Energy bounds for the spin-1 XX chain with bonds from the substitution A → AB, B → AAAB

An infinite chain has spins Sₙ of length 1 (ħ = 1). A bond of type A adds 0.75 (SˣₙSˣₙ₊₁ + SʸₙSʸₙ₊₁) to H, and one of type B adds SˣₙSˣₙ₊₁ + SʸₙSʸₙ₊₁. Each site adds (Sᶻₙ)². The letters are those of the infinite word that A → AB, B → AAAB generates. Bound the ground-state energy per site, e.

Bounds are rounded outwards (lower ones down, upper ones up). Gaps come from the printed bounds.

The word begins ABAAABABABABAAABABAAABAB. The letter counts transform by [[1, 3], [1, 1]], with leading eigenvalue 1 + √3, so A and B have frequencies (3 − √3)/2 and (−1 + √3)/2. Counting longer words in the substituted ones gives theirs likewise. Share each term equally among the windows of three spins that hold it. H is the sum of the windows' operators, so e is at least the mean of their lowest levels.

bonds | frequency | operator | lowest level
AA | 2 − √3 | 0.375 (Sˣ₁Sˣ₂ + Sʸ₁Sʸ₂) + 0.375 (Sˣ₂Sˣ₃ + Sʸ₂Sʸ₃) + (1/3) (Sᶻ₁)² + (1/3) (Sᶻ₂)² + (1/3) (Sᶻ₃)² | −0.5624
AB | (−1 + √3)/2 | 0.375 (Sˣ₁Sˣ₂ + Sʸ₁Sʸ₂) + 0.5 (Sˣ₂Sˣ₃ + Sʸ₂Sʸ₃) + (1/3) (Sᶻ₁)² + (1/3) (Sᶻ₂)² + (1/3) (Sᶻ₃)² | −0.7062
BA | (−1 + √3)/2 | 0.5 (Sˣ₁Sˣ₂ + Sʸ₁Sʸ₂) + 0.375 (Sˣ₂Sˣ₃ + Sʸ₂Sʸ₃) + (1/3) (Sᶻ₁)² + (1/3) (Sᶻ₂)² + (1/3) (Sᶻ₃)² | −0.7062

So e ≥ −0.6677.

On four spins equal shares give −0.6282. Shares may depend on the word, if they still add up along the chain. These optimized and rounded ones do better:

bonds | frequency | operator | lowest level
AAA | (2 − √3)/2 | 0.2 (Sˣ₁Sˣ₂ + Sʸ₁Sʸ₂) + 0.35 (Sˣ₂Sˣ₃ + Sʸ₂Sʸ₃) + 0.2 (Sˣ₃Sˣ₄ + Sʸ₃Sʸ₄) + 0.5 (Sᶻ₂)² + 0.5 (Sᶻ₃)² | −0.4969
AAB | (2 − √3)/2 | 0.2 (Sˣ₁Sˣ₂ + Sʸ₁Sʸ₂) + 0.35 (Sˣ₂Sˣ₃ + Sʸ₂Sʸ₃) + 0.25 (Sˣ₃Sˣ₄ + Sʸ₃Sʸ₄) + 0.45 (Sᶻ₂)² + 0.45 (Sᶻ₃)² + 0.05 (Sᶻ₄)² | −0.5642
ABA | (−1 + √3)/2 | 0.2 (Sˣ₁Sˣ₂ + Sʸ₁Sʸ₂) + 0.5 (Sˣ₂Sˣ₃ + Sʸ₂Sʸ₃) + 0.2 (Sˣ₃Sˣ₄ + Sʸ₃Sʸ₄) + 0.05 (Sᶻ₁)² + 0.5 (Sᶻ₂)² + 0.5 (Sᶻ₃)² + 0.05 (Sᶻ₄)² | −0.6248
BAA | (2 − √3)/2 | 0.25 (Sˣ₁Sˣ₂ + Sʸ₁Sʸ₂) + 0.35 (Sˣ₂Sˣ₃ + Sʸ₂Sʸ₃) + 0.2 (Sˣ₃Sˣ₄ + Sʸ₃Sʸ₄) + 0.05 (Sᶻ₁)² + 0.45 (Sᶻ₂)² + 0.45 (Sᶻ₃)² | −0.5642
BAB | (−3 + 2√3)/2 | 0.25 (Sˣ₁Sˣ₂ + Sʸ₁Sʸ₂) + 0.35 (Sˣ₂Sˣ₃ + Sʸ₂Sʸ₃) + 0.25 (Sˣ₃Sˣ₄ + Sʸ₃Sʸ₄) + 0.05 (Sᶻ₁)² + 0.4 (Sᶻ₂)² + 0.4 (Sᶻ₃)² + 0.05 (Sᶻ₄)² | −0.6360

So e ≥ −0.5941.

From above, cut the chain into blocks in symmetrized ground states, so that cut bonds average to zero. For example, open blocks have ground energies −0.458 for A, −0.732 for B, −1.341 for AAA, −1.603 for AAB, −1.592 for ABA and −1.866 for BAB. Optimized cuts give e ≤ −0.329 for blocks of up to 2 spins, −0.431 for 4, −0.466 for 6, −0.485 for 8 and −0.496 for 10. With up to six, the main blocks are BABAA (27% of the spins), AABAB (27%) and BAAAB (27%). After 7 substitutions A and B become blocks of 896 and 1552 spins that tile the chain with the frequencies of A and B. On them, matrix-product states of bond dimension 16 have energies of at most −483.67 and −838.27, so the mean energy over the mean length gives e ≤ −0.539.

In the optimized lower bounds below, each window may pass to the next any operator on their common spins, which can beat the shares printed above. A gap is the distance to −0.539, as a fraction of that bound's depth below the infinite-temperature energy of 2/3.

spins | words | equal shares | gap | optimized | gap | time
3 | 3 | −0.6677 | 11% | −0.638 | 8.2% | 0.3 s
4 | 5 | −0.6282 | 7.4% | −0.593 | 4.5% | 1 s
5 | 6 | −0.608 | 5.7% | −0.572 | 2.7% | 12 s

Hence −0.572 ≤ e ≤ −0.539. The lower bound comes from the optimized windows of five spins in this table, by a separate certificate that is not printed.